Casimir inequalities for a spin-(1, ½, 1) Heisenberg strip with three sites, one square and two pentagons per cell

Each cell n ∈ ℤ has spins aₙ, bₙ and cₙ of lengths 1, ½ and 1 (ħ = 1), and

H = Σₙ [−2 (aₙ·bₙ + aₙ·aₙ₊₁ + bₙ·cₙ₊₁ + cₙ·bₙ₊₁) + 3 bₙ·cₙ].

Bound the ground-state energy per cell, e, in exact rationals by adding angular momenta.

Bounds and percentage ranges are rounded outwards (lower ends down, upper ends up), but a fraction's decimal after ≈ is rounded to the nearest. The gap and percentages come from the printed bounds.

Averaged over n, let x = ⟨aₙ·bₙ⟩, y = ⟨aₙ·aₙ₊₁⟩, z = ⟨bₙ·cₙ⟩ and u = ⟨bₙ·cₙ₊₁ + cₙ·bₙ₊₁⟩/2, so that e = −2x − 2y + 3z − 4u. A block here is two groups of spins, with one coupling inside each and one between them. The pairs in a group of total length A add up to [A(A + 1) − Σs(s + 1)]/2, and groups of lengths A ≥ B have a scalar product in [−B(A + 1), AB]. A block's lowest level, averaged over its images under the lattice's symmetries, is a linear inequality on the means, and a linear program combines these.

Single bonds give x ≤ 1/2, y ≤ 1, z ≥ −1 and u ≤ 1/2, so e ≥ −1 − 2 − 3 − 2 = −8. Such blocks of three, four, five or six gain nothing in x, y, z and u alone.

Bring in the uncoupled p = ⟨aₙ·bₙ₊₁ + bₙ·aₙ₊₁⟩/2 and q = ⟨bₙ·bₙ₊₁⟩, which must cancel in the end:
- With b₁ + a₂ of length ½ or 3/2, −3 a₁·(b₁ + a₂) + 2 b₁·a₂ is at least −3/2 − 2 = −7/2 or −9/2 + 1 = −7/2, so −3x − 3y + 2p ≥ −7/2.
- With b₁ + b₂ of length 0 or 1, −a₂·(b₁ + b₂) + b₁·b₂ is at least 0 − 3/4 = −3/4 or −1 + 1/4 = −3/4, so −x − p + q ≥ −3/4.
- With b₁ + c₁ of length ½ or 3/2, −3 b₂·(b₁ + c₁) + b₁·c₁ is at least −3/4 − 1 = −7/4 or −9/4 + 1/2 = −7/4, so z − 3u − 3q ≥ −7/4.
Then e = (2/5)(−3x − 3y + 2p) + (4/5)(−x − p + q) − (4/5)y + (41/15)z + (4/15)(z − 3u − 3q) − (16/5)u ≥ −7/5 − 3/5 − 4/5 − 41/15 − 7/15 − 8/5 = −38/5 = −7.6. An optimal point is x = 3/10, y = 1, z = −1, u = 1/2, p = 1/5, q = −1/4.

Bring in the uncoupled r = ⟨aₙ·cₙ₊₁ + cₙ·aₙ₊₁⟩/2 and t = ⟨cₙ·cₙ₊₂⟩, which must cancel in the end:
- With b₁ + c₁ and a₂ + b₂ of lengths (½, ½), (½, 3/2), (3/2, ½) or (3/2, 3/2), −3 (b₁ + c₁)·(a₂ + b₂) + 3 b₁·c₁ + a₂·b₂ is at least −3/4 − 3 − 1 = −19/4, −9/4 − 3 + 1/2 = −19/4, −9/4 + 3/2 − 1 = −7/4 or −27/4 + 3/2 + 1/2 = −19/4, so x + 3z − 3u − 3p − 3q − 3r ≥ −19/4.
- With c₁ + a₂ + c₃ of length 0, 1, 2 or 3, −6 b₂·(c₁ + a₂ + c₃) + c₁·a₂ + c₁·c₃ + a₂·c₃ is at least 0 − 3 = −3, −3 − 2 = −5, −6 + 0 = −6 or −9 + 3 = −6, so −6x − 12u + 2r + t ≥ −6.
- b₁·(c₁ + b₂) ≥ −½×(3/2 + 1), so z + q ≥ −5/4.
- c₁·c₃ ≤ 1×1, so t ≤ 1.
Then e = (6/25)(−3x − 3y + 2p) + (4/25)(x + 3z − 3u − 3p − 3q − 3r) + (6/25)(−6x − 12u + 2r + t) − (32/25)y + (51/25)z + (12/25)(z + q) − (16/25)u − (6/25)t ≥ −21/25 − 19/25 − 36/25 − 32/25 − 51/25 − 3/5 − 8/25 − 6/25 = −188/25 = −7.52. An optimal point is x = 13/50, y = 1, z = −1, u = 1/2, p = 7/50, q = −1/4, r = 7/25, t = 1.

All two-group blocks of up to six among nine consecutive spins (ordered a₁, b₁, c₁, a₂, …), with 18 unknowns, give e ≥ −7.4191 from 17 inequalities, a separate certificate that is not printed. The uncoupled p, q, r and t were picked with hindsight, by trying subsets of the means in this program's certificate.

From above, take products of blocks in which two groups at full length are coupled to their least total spin. The projection theorem gives the moments, and a bond between blocks has their product. Periods of 1, 2 and 3 cells were searched.
- Single spins, repeated every two cells: point a₁, b₁, a₂, c₂ up and c₁, b₂ down. Then x = (1/2 − 1/2)/2 = 0, y = 1, z = −1/2 and u = 1/2, so e ≤ −11/2 = −5.5.
- Pairs, repeated every two cells: couple c₂ with b₂ to total spin ½, pointing up, so that ⟨b₂·c₂⟩ = −1, ⟨cᶻ₂⟩ = 2/3 and ⟨bᶻ₂⟩ = −1/6; point a₁, b₁, a₂ up and c₁ down. Then x = (1/2 − 1/6)/2 = 1/6, y = 1, z = (−1/2 − 1)/2 = −3/4 and u = (2×1/6 + 2×1/3)/4 = 1/4, so e ≤ −67/12 ≈ −5.5833.
- Up to five spins: nothing lower was found.

Numerically, locally translation-invariant density matrices on 8 spins certify e ≥ −6.614 (0.8 s for the best cluster tried), and a matrix-product state of bond dimension 32 certifies e ≤ −6.488 (2 s). The gap between the rational bounds −7.4191 (from all two-group blocks) and −67/12 is 1.84, about 28% of |e| ≈ 6.488. By the numerical bounds, the rational lower bound's own error is 43 to 51% of that gap.

The matrix-product state has x = 0.155, y = 0.978, z = −0.874, u = 0.400, p = 0.047, q = −0.200, r = 0.038 and t = 0.719 (uncertified). Its excess over −188/25 is the sum of each inequality's slack times its multiplier:

inequality | slack | multiplier | product
−3x − 3y + 2p ≥ −7/2 | 0.195 | 6/25 | 0.047
x + 3z − 3u − 3p − 3q − 3r ≥ −19/4 | 1.428 | 4/25 | 0.228
−6x − 12u + 2r + t ≥ −6 | 1.065 | 6/25 | 0.256
y ≤ 1 | 0.022 | 32/25 | 0.028
z ≥ −1 | 0.126 | 51/25 | 0.257
z + q ≥ −5/4 | 0.176 | 12/25 | 0.084
u ≤ 1/2 | 0.100 | 16/25 | 0.064
t ≤ 1 | 0.281 | 6/25 | 0.067

These products, from the rounded means, add up to 1.031.